Lattice gas on the hyperkagome lattice, with V₁, V₂, V₂′ and W

The infinite hyperkagome lattice has sites (1,−1,−1), (2,0,−1), (−1,1,−1), (1,0,0), (0,1,0), (−1,2,0), (−1,−1,1), (0,0,1), (2,2,1), (0,−1,2), (2,1,2), (1,2,2), repeated with periods (4,0,0), (0,4,0) and (0,0,4), with metric R² = x² + y² + z². Each site has an occupation n = 0 or 1, and H = Σ V nᵢnⱼ + Σ W nᵢnⱼnₖ, counting each pair once, with couplings labelled by symmetry class. W acts on every image of the equilateral triangle (1,0,0), (0,1,0), (0,0,1) (2/3 per site).

class | R² | example | pairs per site
1 | 2 | (1,0,0) to (0,1,0) | 2
2 | 6 | (2,0,−1) to (0,1,0) | 2
2′ | 6 | (1,0,0) to (−1,−1,1) | 1

Bound the least energy per site E₀ at each density θ from 0 to 1, for (V₁, V₂, V₂′, W) = (3, −1, 2, 1), (10, 2, 4, 3) and (8, 4, 5, −4).

With spatial averages θ = ⟨n⟩, P = ⟨nᵢnⱼ⟩ and T = ⟨nᵢnⱼnₖ⟩, the energy per site is E = 2V₁P₁ + 2V₂P₂ + V₂′P₂′ + (2/3)WT. An inequality that holds in every state of a small cluster can be averaged over all the cluster's symmetry images. That makes it a linear constraint on these moments in any configuration, periodic or not. Below, a, b, c, … are the values on a cluster's sites, in order, and brackets give the classes of their pairs. Coexisting domains of two structures attain the chord between their points (θ, E). Kanamori's method proves a chord to be E₀ by writing E minus the chord as a sum of nonnegative terms.

For (3, −1, 2, 1), E = 6P₁ − 2P₂ + 2P₂′ + (2/3)T. A search of periodic cells suggests these structures, with moments (θ, P₁, P₂, P₂′, T):
I: the empty lattice; (0, 0, 0, 0, 0); E = 0
II: particles only where x + 2y ≡ 0, 3 mod 4 (12-site cell, space group P4₁2₁2); (1/3, 0, 1/3, 0, 0); E = −2/3
III: vacancies only where x + 2y ≡ 0, 3 mod 4 (12-site cell, space group P4₁2₁2); (2/3, 1/3, 2/3, 1/3, 0); E = 4/3
IV: the full lattice; (1, 1, 1, 1, 1); E = 20/3

On the pair a (2,0,−1), b (0,1,0) [in class 2], L₁ = ⟨b(1−a)⟩ = θ − P₂ ≥ 0.
Chord I–II is exact, as E + 2θ = 2L₁ + 6P₁ + 2P₂′ + (2/3)T ≥ 0.
On the triangle a (1,0,0), b (0,1,0), c (−1,−1,1) [ab in class 1; bc in 2; ac in 2′], the integer N = a+b−c has ⟨N⟩ = θ and ⟨N²⟩ = 3θ + 2P₁ − 2P₂ − 2P₂′, so N(N−1) ≥ 0 gives L₂ = θ + P₁ − P₂ − P₂′ ≥ 0.
On (1,−1,−1), (1,0,0), (0,1,0) [ab, bc in 1; ac in 2′], (a+b+c−1)(a+b+c−2) ≥ 0 gives L₃ = 1 − 3θ + 2P₁ + P₂′ ≥ 0.
Chord II–III is exact, as E − (6θ − 8/3) = (4/3)L₁ + (2/3)L₂ + (8/3)L₃ + (2/3)T ≥ 0.
On (1,0,0), (−1,−1,1) [in class 2′], L₄ = ⟨(1−a)(1−b)⟩ = 1 − 2θ + P₂′ ≥ 0.
On (1,0,0), (0,1,0) [in class 1], L₅ = ⟨(1−a)(1−b)⟩ = 1 − 2θ + P₁ ≥ 0.
On (1,0,0), (0,1,0), (0,0,1) [all pairs in class 1; abc in T], ⟨a(1−b)(1−c) + b(1−a)(1−c) + c(1−a)(1−b)⟩ = 3θ − 6P₁ + 3T, so L₆ = θ − 2P₁ + T ≥ 0.
Chord III–IV is exact, as E − (16θ − 28/3) = 2L₁ + 2L₄ + (22/3)L₅ + (2/3)L₆ ≥ 0.

So at chemical potential μ the ground state has θ = 1/3 for −2 < μ < 6 and θ = 2/3 for 6 < μ < 16. A linear program at fixed θ also bounds E₀, starting from the range that the one-site moment leaves each term alone (Fréchet's inequalities). At the θ of II and III these already give E₀ ≥ −2/3 and 4/3, which they attain. The L add nothing there.

For (10, 2, 4, 3), E = 20P₁ + 4P₂ + 4P₂′ + 2T. The candidates are:
I: θ = 0, E = 0
V: particles only where x − y + z ≡ 3 mod 4 (12-site cell, space group R32); (1/4, 0, 0, 0, 0); E = 0
II: θ = 1/3, E = 4/3
VI: particles only where y ≡ 1 mod 2 (12-site cell, space group C222₁); (1/2, 1/6, 1/6, 1/6, 0); E = 14/3
III: θ = 2/3, E = 32/3
VII: vacancies only where x + y + z ≡ 3 mod 4 (12-site cell, space group R32); (3/4, 1/2, 1/2, 1/2, 1/4); E = 29/2
IV: θ = 1, E = 30

Chord I–V is exact, as E = 20P₁ + 4P₂ + 4P₂′ + 2T ≥ 0.
On the tetrahedron a (1,0,0), b (0,1,0), c (−1,−1,1), d (0,0,1) [ab, ad, bd, cd in 1; bc in 2; ac in 2′], N = a+b+c+d has ⟨N⟩ = 4θ and ⟨N²⟩ = 4θ + 8P₁ + 2P₂ + 2P₂′, so (N−1)(N−2) ≥ 0 gives L₇ = 1 − 4θ + 4P₁ + P₂ + P₂′ ≥ 0.
Chord V–II is exact, as E − (16θ − 4) = 4L₇ + 4P₁ + 2T ≥ 0.
On (1,0,0), (0,1,0), (0,0,1) [all pairs in class 1], (a+b+c−1)(a+b+c−2) ≥ 0 gives L₈ = 1 − 3θ + 3P₁ ≥ 0.
Chord II–VI is exact, as E − (20θ − 16/3) = 4L₇ + (4/3)L₈ + 2T ≥ 0.
On the sites of L₇, N = a+b+c+d has ⟨N⟩ = 4θ and ⟨N²⟩ = 4θ + 8P₁ + 2P₂ + 2P₂′, so (N−2)(N−3) ≥ 0 gives L₉ = 3 − 8θ + 4P₁ + P₂ + P₂′ ≥ 0.
Chord VI–III is exact, as E − (36θ − 40/3) = (4/3)L₈ + 4L₉ + 2T ≥ 0.
Chord III–VII is exact, as E − (46θ − 20) = 8L₅ + 2L₆ + 4L₉ ≥ 0.
On the sites of L₁, L₁₀ = ⟨(1−a)(1−b)⟩ = 1 − 2θ + P₂ ≥ 0.
Chord VII–IV is exact, as E − (62θ − 32) = 4L₄ + 24L₅ + 2L₆ + 4L₁₀ ≥ 0.
So θ = 1/4 for 0 < μ < 16, θ = 1/3 for 16 < μ < 20, θ = 1/2 for 20 < μ < 36, θ = 2/3 for 36 < μ < 46 and θ = 3/4 for 46 < μ < 62. At θ = 1/2 the linear program's bound, with Fréchet's inequalities always kept, drops from 14/3 to 22/5 without L₈. No other single L matters there.

For (8, 4, 5, −4), E = 16P₁ + 8P₂ + 5P₂′ − (8/3)T. The candidates are:
I: θ = 0, E = 0
V: θ = 1/4, E = 0
VIII: particles only at (2,0,−1), (1,0,0), (0,0,1), (−2,2,1), (2,2,1), (−1,3,1), (2,1,2), (2,0,3), (0,0,5), with periods (4,4,0), (4,0,4), (0,4,4) (24-site cell, space group R32); (3/8, 1/8, 0, 0, 0); E = 2
IX: particles only at (0,1,0), (3,2,0), (1,2,2), (0,3,2), (3,1,3), (1,3,3), with periods (4,0,0), (0,4,0), (0,0,4) (12-site cell, space group R32); (1/2, 1/4, 0, 1/4, 1/4); E = 55/12
X: vacancies only at (2,0,−1), (−1,2,0), (−1,3,1), (3,3,1), (0,−1,2), (1,−1,3), (−1,1,3), (3,1,3), (1,3,3), with periods (4,4,0), (4,0,4), (0,4,4) (24-site cell, space group R32); (5/8, 3/8, 1/4, 1/4, 1/4); E = 103/12
VII: θ = 3/4, E = 83/6
IV: θ = 1, E = 79/3

On the sites of L₆, ⟨ab(1−c) + ac(1−b) + bc(1−a)⟩ = 3P₁ − 3T, so L₁₁ = P₁ − T ≥ 0.
Chord I–V is exact, as E = (8/3)L₁₁ + (40/3)P₁ + 8P₂ + 5P₂′ ≥ 0.
On the tetrahedron a (1,0,0), b (0,1,0), c (−1,−1,1), d (0,0,1) [ab, ad, bd, cd in 1; bc in 2; ac in 2′; abd in T], L₁₂ = ⟨acd + abc + bcd(1−a) + (1−a)(1−b)(1−c)(1−d)⟩ = 1 − 4θ + 4P₁ + P₂ + P₂′ − T ≥ 0.
Chord V–VIII is exact, as E − (16θ − 4) = (4/3)L₇ + (8/3)L₁₂ + 4P₂ + P₂′ ≥ 0.
On the sites of L₂, (a+b+c−1)(a+b+c−2) ≥ 0 gives L₁₃ = 1 − 3θ + P₁ + P₂ + P₂′ ≥ 0.
On a (2,1,−2), b (1,−1,−1), c (2,0,−1), d (3,1,−1), e (1,0,0), f (0,1,0), g (4,1,0), k (3,2,0), l (0,0,1), m (2,2,1), o (3,3,1), p (2,1,2), r (1,2,2), add these lines, whose means follow the arrows:
  −2(a + f + g + p) − 3(b + c + k + o) − 4(d + e + m) → −32θ
  2(bc + ko) + ac + ad + be + cd + ce + dg + dk + ef + fl + gk + km + mo + mp + pr → 18P₁
  3(de + dm) + 2(cf + kp) + ab + ak + bl + cg + go + or → 16P₂
  2(bf + op) + ae + gm → 6P₂′
  2em − (fr + lp) → 0, in a further class 2‴, with R² = 6
Over 2¹³ states the least sum is −10, so L₁₄ = 5 − 16θ + 9P₁ + 8P₂ + 3P₂′ ≥ 0.
Chord VIII–IX is not proved: E − ((62/3)θ − 29/5) = (1/5)L₇ + (8/3)L₁₂ + (14/15)L₁₃ + (2/5)L₁₄ + P₂ ≥ 0 falls 1/20 short, at moments (2/5, 2/15, 0, 1/15, 0) for which no structure was found.
On the sites of L₆, L₁₅ = ⟨(1−a)(1−b)(1−c)⟩ = 1 − 3θ + 3P₁ − T ≥ 0.
On the sites of L₁₄, add:
  −(l + r) − 3(a + f + g + p) − 4(b + o) − 5(c + e + k + m) − 6d → −48θ
  2(bc + ko) + ac + ad + be + cd + ce + dg + dk + ef + fl + gk + km + mo + mp + pr → 18P₁
  3(de + dm) + 2(cf + kp) + ab + ak + bl + cg + go + or → 16P₂
  2(bf + op) + ae + gm → 6P₂′
  2em − (fr + lp) → 0, in class 2‴
Over 2¹³ states the least sum is −18, so L₁₆ = 9 − 24θ + 9P₁ + 8P₂ + 3P₂′ ≥ 0.
Chord IX–X is not proved: E − (32θ − 172/15) = (1/5)L₉ + L₁₀ + (18/5)L₁₃ + (8/3)L₁₅ + (2/5)L₁₆ ≥ 0 falls 1/20 short, at moments (3/5, 1/3, 1/5, 4/15, 1/5) for which no structure was found.
Chord X–VII is exact, as E − (42θ − 53/3) = 3L₄ + 2L₉ + 6L₁₀ + (8/3)L₁₅ ≥ 0.
Chord VII–IV is exact, as E − (50θ − 71/3) = 5L₄ + 8L₅ + 8L₁₀ + (8/3)L₁₅ ≥ 0.
So θ = 1/4 for 0 < μ < 16 and θ = 3/4 for 42 < μ < 50. This leaves out the structures next to an unproved chord. At θ = 1/2 the linear program's bound drops from 55/12 to 40/9 without L₁₃. No other single L matters there.

The searches whose results were kept took 1 s.